Eight pairs in 16 levels of a triaxial oscillator, with constant pairing

A grain has 16 twofold levels at ε₁, …, ε₁₆ = 0, 1.9, 3.8, 4.4, 6.3, 6.3, 8.1, 8.8, 10, 10.6, 11.9, 12.5, 12.5, 14.4, 14.4, 15. With b_i† creating a pair in level i and n_i = b_i†b_i = 0 or 1, H = Σ 2ε_i n_i − Σ G_ij b_i†b_j, where G_ij = 0.3 for all i and j. Bound the lowest energy E of 16 electrons that are all paired (12,870 states).

Bounds are rounded outwards (lower ones down, upper ones up). Gaps come from the printed numbers.

The best single filling of eight levels gives E ≤ 79.2 − 2.4 = 76.8. Second-order perturbation theory lowers that by 0.3²/2.4 + 0.3²/3.6 + 0.3²/3.8 + 0.3²/5 + … (64 terms) ≈ 0.494, to 76.306, which the bounds below show to be over E. ⟨H⟩ is linear in the positive matrix P_ij = ⟨b_i†b_j⟩ of trace 8, and a single pair's energies are ≥ −0.44, 3.39, 7.13, 8.51, …, so E ≥ 8·(−0.44) = −3.52. Yang's cap of 8·9/16 = 9/2 on P's eigenvalues gives E ≥ (9/2)·(−0.44) + (7/2)·3.39 ≥ 9.88.

Projected BCS gives E ≤ 75.978 and diagonalization gives E ≤ 75.932, a gain of 0.868 on the single filling, and gaps are shares of that. Minimizing ⟨H⟩ under more and more conditions that every state obeys (⪰ 0 marks a Gram matrix) gives lower bounds:
(1) P ⪰ 0, ⟨n_i⟩ ≤ 1 and Σ⟨n_i⟩ = 8 (136 moments, 40 ms): E ≥ 54.231, gap 2500%. This optimum has |P(1,2)| = 1.00, above √((1 − ⟨n₁⟩)(1 − ⟨n₂⟩)) = √((1 − 1.00)(1 − 1.00)), which (2) forbids.
(2) Holes, ⟨b_i b_j†⟩ ⪰ 0 (136 moments, 40 ms): E ≥ 75.850, gap 9.4%.
(3) Positive density matrices for all 120 sets of two levels (256 moments, 0.3 s): E ≥ 75.850, no gain to these digits.
(4) ⟨n_i n_j⟩ ⪰ 0 and Σ_j ⟨n_i n_j⟩ = 8⟨n_i⟩ (256 moments, 0.3 s): E ≥ 75.895, gap 4.3%.
(5) The 32 matrices ⟨m b_i†b_j + (1 − m) b_j b_i†⟩ ⪰ 0, with m = n_k or 1 − n_k and i, j ≠ k (256 moments, 0.6 s): E ≥ 75.895, no gain to these digits.
(6) Both halves of (5) separately, with Σ_(k≠i,j) ⟨n_k b_i†b_j⟩ = 7 P_ij for i ≠ j (1,936 moments, 4 s): E ≥ 75.904, gap 3.2%.
At (5), dropping (2) gives 75.863, (3) gives 75.850 and (4) gives 75.854.

Some of the moments at some of these optima (uncertified), beside the trial states':
optimum | (1) | (2) | (4) | (6) | projected BCS | diagonalization
⟨n₁⟩ | 1.00 | 1.00 | 1.00 | 1.00 | 1.00 | 1.00
⟨n₅⟩ | 1.00 | 0.97 | 0.98 | 0.98 | 0.98 | 0.98
⟨n₆⟩ | 1.00 | 0.97 | 0.98 | 0.98 | 0.98 | 0.98
⟨n₇⟩ | 0.94 | 0.92 | 0.94 | 0.94 | 0.95 | 0.95
⟨n₈⟩ | 0.44 | 0.87 | 0.89 | 0.89 | 0.92 | 0.90
⟨n₉⟩ | 0.18 | 0.13 | 0.10 | 0.10 | 0.07 | 0.09
⟨n₁₀⟩ | 0.13 | 0.07 | 0.05 | 0.05 | 0.04 | 0.05
⟨n₁₁⟩ | 0.08 | 0.03 | 0.02 | 0.02 | 0.02 | 0.02
⟨n₁₂⟩ | 0.06 | 0.02 | 0.02 | 0.02 | 0.01 | 0.02
⟨n₁₆⟩ | 0.03 | 0.01 | 0.01 | 0.01 | 0.01 | 0.01
P(8,1) | 0.66 | 0.02 | 0.02 | 0.02 | 0.01 | 0.02
P(8,7) | 0.64 | 0.10 | 0.07 | 0.07 | 0.06 | 0.07
P(8,9) | 0.28 | 0.27 | 0.24 | 0.22 | 0.17 | 0.21
P(8,10) | 0.24 | 0.19 | 0.16 | 0.16 | 0.14 | 0.15
P(8,16) | 0.12 | 0.05 | 0.05 | 0.05 | 0.05 | 0.05
P's top eigenvalue | 8.00 | 1.42 | 1.31 | 1.31 | 1.26 | 1.28

In all, E is 75.904 to 75.932, with the lower bound from step (6), whose own certificate isn't printed. Other sectors are bounded by separate runs of step (6) and of the trial states. A single electron added to level 9 blocks it and brings ε = 10, for an energy of 86.209 to 86.220, while 8 pairs have 75.904 to 75.932 and 9 have 95.428 to 95.468. The first minus the mean of the other two, an odd–even difference, is 0.509 to 0.554, so an unpaired electron in this level costs energy.